N-representability conditions beyond T1 and T2: 6 electrons in 6 orbitals of acetyl fluoride with its C2–O bond stretched to 2.05 Å

Acetyl fluoride (C₂H₃FO, SMILES CC(=O)F, with its heavy atoms numbered from the left), with its C2–O bond stretched from 1.18 to 2.05 Å. Bond lengths in Å: C1–C2 1.48. We keep 6 electrons in 6 localized RHF/6-31G orbitals, and freeze the other 26. Filled in the mean field: 1 = σ(C1–C2), 2 = σ(C2–O), 3 = p(O). Empty: 4 = p(C2), 5 = σ*(C2–O), 6 = σ*(C1–C2).

H = Σ h_pq E_pq + ½ Σ (pq|rs)(E_pq E_rs − δ_qr E_ps), where E_pq = a_p†a_q + b_p†b_q, and a and b annihilate up and down electrons. Our bounds are for this finite model, defined by these rounded integrals, with h_pq = h_qp, (pq|rs) = (qp|rs) = (rs|pq) and all others zero. Repulsion integrals under 5 were replaced by their mean field. All energies are in millihartree.
h11 = −2797, h22 = −2733, h33 = −2357, h44 = −2307, h55 = −2394, h66 = −1771, h12 = −137, h15 = −35, h16 = 269, h25 = −13, h26 = 14, h34 = −8, h56 = 7
(11|11) = 711, (11|22) = 410, (11|33) = 207, (11|44) = 494, (11|55) = 261, (11|66) = 638, (22|22) = 626, (22|33) = 360, (22|44) = 514, (22|55) = 439, (22|66) = 412, (33|33) = 767, (33|44) = 250, (33|55) = 658, (33|66) = 205, (44|44) = 586, (44|55) = 314, (44|66) = 479, (55|55) = 709, (55|66) = 259, (66|66) = 622
(12|12) = 16, (14|14) = 34, (15|15) = 10, (16|16) = 154, (23|23) = 8, (24|24) = 68, (25|25) = 105, (26|26) = 24, (34|34) = 12, (35|35) = 34, (45|45) = 13, (46|46) = 31, (56|56) = 7
(11|12) = 25, (11|15) = −37, (11|16) = −21, (11|25) = 85, (11|26) = −38, (11|34) = 26, (11|56) = −5, (22|12) = 6, (22|16) = −104, (22|25) = 96, (22|26) = 22, (22|34) = 16, (22|56) = 17, (33|12) = −15, (33|15) = 41, (33|16) = −28, (33|25) = −133, (33|26) = 13, (33|34) = −66, (33|56) = 6, (44|12) = 22, (44|15) = −14, (44|16) = −116, (44|25) = 111, (44|26) = −5, (44|34) = 32, (44|56) = 12, (55|12) = −15, (55|15) = 40, (55|16) = −48, (55|25) = −113, (55|26) = 16, (55|34) = −46, (55|56) = 11, (66|12) = 16, (66|15) = −34, (66|25) = 88, (66|26) = −27, (66|34) = 25
(12|16) = −13, (12|25) = 10, (12|26) = −16, (12|56) = −6, (14|24) = 29, (14|45) = 9, (14|46) = −31, (15|25) = −19, (15|34) = −6, (16|25) = −34, (16|26) = −7, (16|34) = −8, (16|56) = −17, (23|24) = 11, (23|35) = −13, (23|45) = 6, (24|45) = 28, (24|46) = −24, (25|34) = 28, (25|56) = 5, (26|56) = 11, (45|46) = −8

We want a narrow window on the energy E of the lowest singlet. What should we reach for if even the three-index conditions T1 and T2 aren't enough? The variational 2-RDM (two-electron reduced density matrix) lower bound, or bootstrap, is a semidefinite program. Its unknowns are the one- and two-body moments (expectation values), and it minimizes ⟨H⟩ under conditions that the true state meets. The moments that it finds, the minimizer, need not be those of any state. They can be taken real, and averaged over spin rotations and the changes of orbitals' signs that leave H unchanged. We start with the sum rules ⟨N⟩ = 6, ⟨E_pq N⟩ = 6⟨E_pq⟩ and ⟨S²⟩ = 0, and with ⟨O†O⟩ ≥ 0 for every O that removes two electrons (the P condition), adds two (Q) or moves one (G). Once we have added the three-index conditions, we set a target for the gap. At each step we try several further conditions, and keep the cheapest that meets the target, or else the cheapest that gains at least half as much as the best.

For orbital 1, say, n1 = E11, m1 = 2 − n1, S1 is its spin, and z1, s1 and d1 project on zero, single and double occupation. A configuration lists the number of electrons in each orbital. The upper bound comes from a trial state, here the lowest singlet eigenvector, at −9891.174. Its main configurations, with their weights rounded down, are 222000 46.1%, 211110 24.1%, 221100 21.8%, 121110 2.1%, 212010 2.0%, 220020 0.97%. Numbers are computed in floating point unless they are called proved. Proved bounds are rounded outwards. Unproved energies and gains can be off by 1 in their last digit, as we round them so that they add up. Working uses the printed numbers, an expectation value given without working uses the unrounded moments, and a 0 may be a small number rounded.

P, Q and G give −9912.208, which leaves a gap of 21.034. We show a few of the moments, rounded, in units of 10⁻³. We mostly pick ones that differ a lot from the trial state's, or that a test below depends on.
moment | meaning | trial state | minimizer
d5 | σ*(C2–O) doubly occupied | 22 | 46
z2 | σ(C2–O) empty | 13 | 31
m2m3 | holes in σ(C2–O) times holes in p(O) | 257 | 304
m2n5 | holes in σ(C2–O) times electrons in σ*(C2–O) | 311 | 386
S2·S4 | spin correlation of σ(C2–O) and p(C2) | 55 | 59
E32² | a pair from σ(C2–O) to p(O) | 19 | 36
E52² | a pair from σ(C2–O) to σ*(C2–O) | −165 | −259
Against the trial state, the minimizer changes the terms of H that move no electrons by −2.34. Among the others, it saves most on moving a pair from σ(C2–O) to σ*(C2–O) (−9.81), then a pair from σ(C1–C2) to σ*(C1–C2) (−5.82), then two electrons from σ(C1–C2) and σ(C2–O) to p(C2) (−3.09).
With K = n4 + n5 + n6 electrons excited, ⟨K(K − 1)⟩/⟨K⟩ would be 1 for double excitations alone. It is 0.77 in the trial state and 1.05 in the minimizer, whose excitations come in larger bunches.

Erdahl's T1 condition is ⟨O†O + OO†⟩ ≥ 0 for any sum O of products of three annihilators. The three-body terms cancel. T2 is like T1, but for products of a creator followed by two annihilators. The negative eigenvalues of the whole T1 matrix, over spin orbitals, add up to −477 in those units, with most weight on products of the orbitals 146 (10%), 335 (8%), 235 (8%) and 334 (6%). Those of T2 add up to −2285, led by 4†35 (5%), 3†24 (5%), 5†34 (4%) and 3†25 (4%).

To find the numbered tests, we scan thousands of simple inequalities at the minimizer, and pick a few that it breaks, favouring short ones with a large estimated gain.

(1) W = 3 S2·S5 − 5 S2·S4 vanishes unless σ(C2–O) has an unpaired electron. If only orbital 5 has one too, W ≥ −9/4, and if only 4 has, W ≥ −5/4. If both have, W is −½ in the quartet and −3 or 4 in the doublets. So W ≥ −3 s2.
⟨3 s2 + 3 S2·S5 − 5 S2·S4⟩ = 3(242) + 3(−158) − 5(59) = −43, which is impossible. The trial state gives 24.5.

(2) An orbital that is empty or doubly occupied acts as a spin ½ (Anderson's pseudospin), which adding a pair flips. W = ¼[(n2 − 1)(n3 − 1) + (E23² + E32²)] is a product of the pseudospins of σ(C2–O) and p(O). It is ¼ or −¾ if neither is singly occupied, and otherwise 0. So W ≤ ¼(1 − s3).
⟨¼(1 − s3) − W⟩ = ⟨¼ m2 + ½ z3 − ¼ m2m3 − ½ E32²⟩ = ¼(304) + ½(13) − ¼(304) − ½(36) = −11.5, which is impossible. The trial state gives 5.9.

T2′ extends T2 by letting each of its two squares add its own single annihilators, on any of the same orbitals, to O.
Adding all of T1, which costs 2695, leaves 8.318. Adding all of T2′ as well, which costs 30201, leaves 3.721.

Step 1. Together they give −9894.895, which leaves a gap of 3.721. We set a target of 0.15. The unit is now 10⁻⁴.
moment | meaning | trial state | minimizer
m2 | holes in σ(C2–O) | 2930 | 3167
n5 | electrons in σ*(C2–O) | 3330 | 3581
m2n5 | holes in σ(C2–O) times electrons in σ*(C2–O) | 3106 | 3496
E21 | an electron from σ(C1–C2) to σ(C2–O) | 808 | 900
E52 | an electron from σ(C2–O) to σ*(C2–O) | −3845 | −3972
Against the trial state, the minimizer changes the terms of H that move no electrons by +11.75. Among the others, it saves most on moving an electron from σ(C2–O) to σ*(C2–O) (−9.91).

We can ask that a few orbitals have a positive reduced density matrix, with only the electron numbers and spins that the other orbitals can complete. Its higher moments are new unknowns, shared with any other condition on those orbitals. Three-positivity is ⟨O†O⟩ ≥ 0 for every O with terms of degree one and three, with the three-body moments as new unknowns.
A condition's cost is its number of Lagrange multipliers: one for an equation or inequality, and r(r + 1)/2 for each spin block with r rows, which makes 2034 for P, Q and G. Its least eigenvalue is that of its matrix at the current minimizer, in the moments' units, with a row for each distinct product of operators. Its gain is the rise in the bound when we add it and solve again. A density matrix has a row for each allowed state. Higher moments are chosen to make the least eigenvalue as large as possible, even where kept conditions share them.
To search for good orbitals for a type and size of condition, we find its least eigenvalue on up to 20 sets, and try those where it is lowest.
condition | cost | least eigenvalue | gain
density matrix of {2,3,5} | 105 | −3.2 | 0.809
density matrix of {1,2,3,5} | 860 | −1.4 | 1.010
density matrix of {1,2,4,5} | 860 | −1.4 | 0.969
density matrix of {2,3,4,5} | 860 | −1.9 | 2.684
density matrices of all triples | 2100 | −3.2 | 1.310
three-positivity on {2,3,4,5} | 5732 | −22 | 2.323
three-positivity on {1,2,3,4,5} | 21330 | −33 | 2.972
three-positivity on {2,3,4,5,6} | 21330 | −23 | 2.585
We keep the density matrix of {2,3,4,5}, and the gap falls to 1.037.

Step 2.
moment | meaning | trial state | minimizer
n5 | electrons in σ*(C2–O) | 3330 | 3370
S2·S3 | spin correlation of σ(C2–O) and p(O) | −867 | −886
S4·S5 | spin correlation of p(C2) and σ*(C2–O) | −897 | −920
E52 | an electron from σ(C2–O) to σ*(C2–O) | −3845 | −3863
E61E52 | electrons from σ(C1–C2) to σ*(C1–C2) and from σ(C2–O) to σ*(C2–O) | 526 | 628

The Brillouin conditions are ⟨[H, E_pq]⟩ = 0, which holds in any eigenstate.
condition | cost | least eigenvalue | gain
Brillouin conditions | 15 | – | 0.046
density matrix of {1,2,6} | 105 | 0.05 | 0.000
density matrix of {1,2,4,5} | 860 | −0.06 | 0.081
density matrix of {1,2,4,6} | 860 | 0 | 0.000
density matrix of {1,2,5,6} | 860 | −0.05 | 0.081
three-positivity on {1,2,5,6} | 5732 | −0.42 | 0.009
three-positivity on {1,2,3,4,5} | 21330 | −5.3 | 0.326
three-positivity on {1,2,4,5,6} | 21330 | −2.6 | 0.216
We keep three-positivity on {1,2,3,4,5}, and the gap falls to 0.711.

Step 3.
moment | meaning | trial state | minimizer
n5 | electrons in σ*(C2–O) | 3330 | 3350
n6 | electrons in σ*(C1–C2) | 148 | 159
m1m2 | holes in σ(C1–C2) times holes in σ(C2–O) | 69 | 83
E52 | an electron from σ(C2–O) to σ*(C2–O) | −3845 | −3855
E61E52 | electrons from σ(C1–C2) to σ*(C1–C2) and from σ(C2–O) to σ*(C2–O) | 526 | 629

condition | cost | least eigenvalue | gain
density matrix of {1,2,6} | 105 | 0.04 | 0.000
density matrix of {1,2,4,6} | 860 | 0 | 0.014
density matrix of {1,2,5,6} | 860 | −0.04 | 0.085
density matrix of {1,4,5,6} | 860 | 0 | 0.022
three-positivity on {1,2,5,6} | 5732 | 0.03 | 0.007
three-positivity on {1,2,3,5,6} | 21330 | −0.81 | 0.119
three-positivity on {1,2,4,5,6} | 21330 | −1.3 | 0.163
The last addition has raised the gain of the density matrix of {1,2,4,6} from 0.000 to 0.014. We keep the density matrix of {1,2,5,6}, and the gap falls to 0.626.

Step 4.
moment | meaning | trial state | minimizer
m1 | holes in σ(C1–C2) | 406 | 414
n6 | electrons in σ*(C1–C2) | 148 | 157
S2·S6 | spin correlation of σ(C2–O) and σ*(C1–C2) | −1 | −3
E52 | an electron from σ(C2–O) to σ*(C2–O) | −3845 | −3854
E61E52 | electrons from σ(C1–C2) to σ*(C1–C2) and from σ(C2–O) to σ*(C2–O) | 526 | 620
Against the trial state, the minimizer changes the terms of H that move no electrons by +1.07. Among the others, it saves most on moving two electrons from σ(C1–C2) and σ(C2–O) to σ*(C2–O) and σ*(C1–C2) (−0.64), then an electron from σ(C2–O) to σ*(C2–O) (−0.33), then an electron from σ(C1–C2) to σ*(C1–C2) (−0.29).

condition | cost | least eigenvalue | gain
density matrix of {1,4,6} | 105 | 0.08 | 0.000
density matrix of {1,2,3,6} | 860 | 0.01 | 0.030
density matrix of {1,2,4,6} | 860 | 0 | 0.052
density matrix of {1,4,5,6} | 860 | 0 | 0.051
three-positivity on {1,4,5,6} | 5732 | 0.09 | 0.005
three-positivity on {1,2,3,5,6} | 21330 | −0.26 | 0.092
three-positivity on {1,2,4,5,6} | 21330 | −0.85 | 0.125
The last addition has raised the gain of the density matrix of {1,2,4,6} from 0.014 to 0.052. We keep three-positivity on {1,2,4,5,6}, and the gap falls to 0.501.

We stop here, at our limit of four steps.

These four additions cost 44380, and fall short of the target. Leaving out each addition in turn would lose 0.048, 0.274, 0.047 and 0.125. With our additions but without T2′, the gap would be 0.641.

For the conditions that we kept, the Lagrange multipliers write H as a constant plus terms with nonnegative expectation values (a sum-of-squares certificate, too long to print). Rounding them and the trial state, checking in exact arithmetic and rounding the result outwards proves −9891.676 ≤ E ≤ −9891.173.
Evaluating the certificate in the trial state shows where the remaining gap is, rounded so as to add up: 0.034 in G, 0.111 in all of T2′, 0.029 in the density matrix of {2,3,4,5}, 0.247 in three-positivity on {1,2,3,4,5}, 0.010 in the density matrix of {1,2,5,6} and 0.070 in three-positivity on {1,2,4,5,6}. The other conditions have under 0.001 each.